The three lowest S levels of three bosons on a centre of charge 10, by Lehmann's method

Three identical spinless bosons of unit mass and charge −1 move around a fixed charge Z = 10. In the continuum and in atomic units, H = Σᵢ(pᵢ²/2 − 10/rᵢ) + Σᵢ<ⱼ 1/rᵢⱼ. The sector S has L = 0 and even parity, with multiplets at E₁ ≤ E₂ ≤ …. Enclose E₁, E₂ and E₃.

Bounds and ranges are rounded outwards (lower ends down, upper ends up), with c and η rounded up. Gaps and the last table's ranges come from the printed numbers.

For a large nuclear charge Z, first-order perturbation theory gives:
order as Z → ∞ | configuration | energy | at Z = 10
1 | 1s³ | −(3/2)Z² + 1.8750Z | −131.25
2 | 1s²2s | −(9/8)Z² + 1.0886Z | −101.61
3 | 1s²3s | −(19/18)Z² + 0.8355Z | −97.20
4 | 1s²4s | −(33/32)Z² + 0.7449Z | −95.68

Lehmann's method needs a proved count of the S levels below some ρ. Bazley's inequality 1/r₁₂ ≥ P(P r₁₂ P)⁻¹P gives solvable Hamiltonians below H, where P projects on pairs from a set of hydrogenic and compact Slater-type orbitals. All omitted orbitals of each l are lowered to the first of them (marked ≥) and feel no repulsion, so the lowest state that uses one is infinitely degenerate, and caps every bound.
orbitals | states | cap (core + omitted orbitals) | E₁ ≥ | E₂ ≥ | E₃ ≥ | E₄ ≥
no repulsion | – | – | −150 | −112.5 | −105.556 | −103.125
1s–4s | 20 | S + ≥5s at −97.245 | −135.769 | −104.215 | −99.155 | −97.428
1s–5s + 5 compact | 116 | S + ≥6s at −95.498 | −132.646 | −102.674 | −97.901 | −96.246
1s–5s + 25 compact | 1485 | S + ≥6s at −95.371 | −132.261 | −102.312 | −97.650 | −96.048
1s–8s + 25 compact | 1957 | S + ≥9s at −94.600 | −132.261 | −102.312 | −97.645 | −96.035

From above, 500 Gaussians exp(−Σ aᵢⱼ rᵢ·rⱼ), projected on S, give E₁ ≤ −132.0532372, E₂ ≤ −102.207988 and E₃ ≤ −97.55244. E₁ and E₂ are at least 29 apart; E₂ and E₃ are at least 4.5 apart; E₃ and E₄ are at least 1.5 apart. So exactly three levels lie below ρ = −96.035.

If (H − x)(H − ρ)/(H + c) is negative on a j-dimensional trial space, with H + c > 0, at least j levels lie between x and ρ. For normalized Ritz vectors ψᵢ with values Uᵢ, the inverse is needed only on Rᵢ = (H − Uᵢ)ψᵢ, and only from above (Goerisch). Split H into kinetic and potential energy, T + V. In this sector H ≥ −132.261, so a dilation gives 0.66T + V ≥ −132.261/0.66. Hence H + c ≥ 0.34(T + 40) for c = 214 ≥ 0.34 × 40 + 132.261/0.66. Heat kernels then give a matrix η ≥ ⟨Rᵢ,(T + 40)⁻¹Rⱼ⟩. As (ρ + c)/0.34 ≤ 347, level i loses about 347ηᵢᵢ/(ρ − Uᵢ) while that is well below the spacings. Otherwise a higher vector's loss can drag down the levels beneath it. The proved bounds solve the whole 3×3 problem, in ball arithmetic.
20 Gaussians (0.9 s):
  U₁ = −131.974, ‖R₁‖² = 1380, η₁₁ = 0.0705, proved E₁ ≥ −132.649
  U₂ = −102.076, ‖R₂‖² = 1830, η₂₂ = 0.133, proved E₂ ≥ −119.9
  U₃ = −97.444, ‖R₃‖² = 1790, η₃₃ = 0.112, proved E₃ ≥ −109.1
60 Gaussians (3.0 s):
  U₁ = −132.0494, ‖R₁‖² = 635, loss ≈ 347 × 0.00423/36.0 = 0.041, proved E₁ ≥ −132.0902
  U₂ = −102.203, ‖R₂‖² = 512, loss ≈ 347 × 0.00417/6.17 = 0.23, proved E₂ ≥ −102.439
  U₃ = −97.548, ‖R₃‖² = 496, loss ≈ 347 × 0.00350/1.51 = 0.80, proved E₃ ≥ −98.344
200 Gaussians (16 s):
  U₁ = −132.053194, ‖R₁‖² = 107, loss ≈ 347 × 5.41×10⁻⁵/36.0 = 5.2×10⁻⁴, proved E₁ ≥ −132.053716
  U₂ = −102.20794, ‖R₂‖² = 88.4, loss ≈ 347 × 6.17×10⁻⁵/6.17 = 0.0035, proved E₂ ≥ −102.21141
  U₃ = −97.5524, ‖R₃‖² = 85.8, loss ≈ 347 × 5.89×10⁻⁵/1.52 = 0.013, proved E₃ ≥ −97.5659
500 Gaussians (81 s):
  U₁ = −132.0532372, ‖R₁‖² = 23.5, loss ≈ 347 × 6.29×10⁻⁶/36.0 = 6.1×10⁻⁵, proved E₁ ≥ −132.0532979
  U₂ = −102.207988, ‖R₂‖² = 17.2, loss ≈ 347 × 8.15×10⁻⁶/6.17 = 4.6×10⁻⁴, proved E₂ ≥ −102.208447
  U₃ = −97.55244, ‖R₃‖² = 16.2, loss ≈ 347 × 1.03×10⁻⁵/1.52 = 0.0024, proved E₃ ≥ −97.55480

Lower bounds with 500 Gaussians, and gaps relative to binding energies of about 38.1, 8.30 and 3.65:
method | E₁ | E₂ | E₃
comparison Hamiltonian | −132.261 (0.55%) | −102.312 (1.3%) | −97.645 (2.5%)
Lehmann without the weight 1/(H + c) | −132.732 (1.8%) | −108.40 (75%) | −104.80 (199%)
one vector, ρ = the next comparison level | −132.0533071 (0.00018%) | −102.208600 (0.0074%) | −97.55480 (0.065%)
one vector, ρ = the bound just proved for the level above | −132.0533069 (0.00018%) | −102.208589 (0.0072%) | −97.55480 (0.065%)
all three vectors together | −132.0532979 (0.00016%) | −102.208447 (0.0055%) | −97.55480 (0.065%)
For E₁, moving ρ from −102.312 to −96.035 by including the higher vectors narrows the gap by a factor of 1.2.

The S continuum starts at the lowest S level of two bosons, which a separate calculation puts in [−93.906820, −93.906805]. The best enclosures follow, with each binding energy also written as 32/ν². The last two columns are the trial states', and uncertified.
i | Eᵢ | Eᵢ − E₁ | binding | ν | ⟨Σrᵢ⟩ | repulsion
1 | [−132.0532979, −132.0532372] | 0 | [38.146417, 38.146493] | [0.91589920, 0.91590012] | 0.487 | 17.15
2 | [−102.208447, −102.207988] | [29.84479, 29.84531] | [8.30116, 8.30165] | [1.963327, 1.963386] | 1.04 | 9.701
3 | [−97.55480, −97.55244] | [34.4984, 34.5009] | [3.6456, 3.6480] | [2.96174, 2.96272] | 1.96 | 7.651